How much charge puts CH⁶⁺'s 2pπ level at −50/9?

An electron in ℝ³ has H = −½Δ − λ(6/r_A + 1/r_B) in atomic units, with A and B fixed 1.2 apart. 2pπ is the lowest level with axial angular momentum 1. We enclose the coupling λ at which its energy is −50/9.

Bounds are rounded outwards (lower ones down, upper ones up), and the denominator ⟨P·WP⟩ is rounded down. Gaps come from the printed bounds.

Put ξ = (r_A+r_B)/1.2, η = (r_B−r_A)/1.2 and ψ = (x+iy)e^(−2ξ)P(ξ,η), with AB along z. Times 2r_Ar_B, the equation becomes LP = λWP, with W = 8.4ξ + 6η ≥ 2.4 and
LP = −(ξ²−1)(P_ξξ − 4P_ξ) − 4ξ(P_ξ − 2P) − (1−η²)(P_ηη − 4P) + 4ηP_η.
L is symmetric for the weight [(ξ²−1)(1−η²)]e^(−4ξ), under which ξ and η are independent, with ⟨ξ⟩ = 31/20, ⟨ξ²⟩ = 51/20, ⟨η²⟩ = 1/5, ⟨η⁴⟩ = 3/35, ⟨η⁶⟩ = 1/21, ⟨η⁸⟩ = 1/33, ⟨η¹⁰⟩ = 3/143 and ⟨η¹²⟩ = 1/65.

λ is the lowest eigenvalue of this problem, and Temple's bound needs a floor ρ under the second. The values of 1/λ are the eigenvalues of the attraction relative to −½Δ + 50/9. For one charge Z they are (3/10)Z times 1/2 (once), 1/3, 1/4, …, from hydrogen's levels at m = 1. By Weyl's inequality, the sum's second is at most A's second plus B's first. So 1/λ₂ ≤ (9/5)(1/3) + (3/10)(1/2), and ρ = 4/3 will do. Adding the two top ones already gives λ ≥ 20/21.

L acts as
L(1) = 4 + 8ξ − 4η²,
L(η) = 8η + 8ξη − 4η³,
L(η²) = −2 + 14η² + 8ξη² − 4η⁴,
L(η³) = −6η + 22η³ + 8ξη³ − 4η⁵,
L(η⁴) = −12η² + 32η⁴ + 8ξη⁴ − 4η⁶,
so P = 6 + 10η + 9η² + 6η³ + 2η⁴ has LP = 6 + 48ξ + 44η + 80ξη + 78η² + 72ξη² + 92η³ + 48ξη³ + 28η⁴ + 16ξη⁴ − 24η⁵ − 8η⁶ and WP = 50.4ξ + 36η + 84ξη + 60η² + 75.6ξη² + 54η³ + 50.4ξη³ + 36η⁴ + 16.8ξη⁴ + 12η⁵.
Then ⟨P·LP⟩/⟨P·WP⟩ ≈ 1677.702/1627.919, the mean, is between 1.03058 and 1.03059, so λ ≤ 1.03059. The residual f = LP − 1.03WP is
6 − 3.912ξ + 6.92η − 6.52ξη + 16.2η² − 5.868ξη² + 36.38η³ − 3.912ξη³ − 9.08η⁴ − 1.304ξη⁴ − 36.36η⁵ − 8η⁶.
Averaged over η, f² is about 107.49 − 133.59ξ + 42.696ξ², and its exact coefficients give ⟨f²⟩ ≤ 9.31. The variance is at most ⟨f²/W⟩/⟨P·WP⟩, and W ≥ 2.4 puts that under 9.31/(2.4×1627.919) ≤ 0.00239. Temple's bound, mean − variance/(ρ − mean), is λ ≥ 1.03058 − 0.00239/(4/3 − 1.03059) ≥ 1.0226.

Goerisch's device recovers what W ≥ 2.4 wastes: for any polynomial w, ⟨f²/W⟩ ≤ 2⟨fw⟩ − ⟨Ww²⟩ + ⟨(f−Ww)²⟩/2.4. From 3.88 at w = 0, the best w of degrees (0,1) in ξ and η gives 3.82 (λ ≥ 1.02282), (1,2) gives 1.45 (λ ≥ 1.02763), (1,4) gives 0.897 (λ ≥ 1.02875), (2,6) gives 0.604 (λ ≥ 1.02935) and (4,8) gives 0.585 (λ ≥ 1.02939).

At w = 0, dropping any term but the 6 from 6 + 10η + 9η² + 6η³ + 2η⁴ leaves only λ ≤ 1.14 without 10η, [0.21, 1.08] without 9η², [0.84, 1.04] without 6η³ and [0.997, 1.032] without 2η⁴.

Lehmann's method maximizes Temple's bound over all P of given degrees in ξ and η, still with ρ = 4/3. The small w has the same degrees as P, and the large w, which the gap refers to, one more in ξ and two more in η. Each row raises whichever degree turns out to help more.
degrees | λ ≥ (small w) | λ ≥ (large w) | λ ≤ | gap/λ | time
(0,0) | none | 0.608 | 1.199 | 57% | 1 ms
(0,1) | 0.757 | 0.977 | 1.067 | 8.7% | 1 ms
(0,2) | 0.982 | 1.017 | 1.036 | 1.8% | 3 ms
(0,3) | 1.0184 | 1.0274 | 1.0309 | 0.34% | 4 ms
(0,4) | 1.0247 | 1.0292 | 1.0305 | 0.13% | 6 ms
(1,4) | 1.02941 | 1.02989 | 1.03012 | 0.022% | 20 ms
(1,5) | 1.029861 | 1.030039 | 1.030096 | 0.0055% | 20 ms
(2,5) | 1.030046 | 1.030075 | 1.030088 | 0.0013% | 50 ms
(2,6) | 1.0300702 | 1.0300831 | 1.0300873 | 0.00041% | 70 ms

By scaling, charges 6 and 1 at the distance 1.2λ have the energy (−50/9)/λ². By the virial theorem, distance times energy falls as they part, so CH⁶⁺ at 1.2 has 2pπ above (−50/9)/1.030083 ≥ −5.394.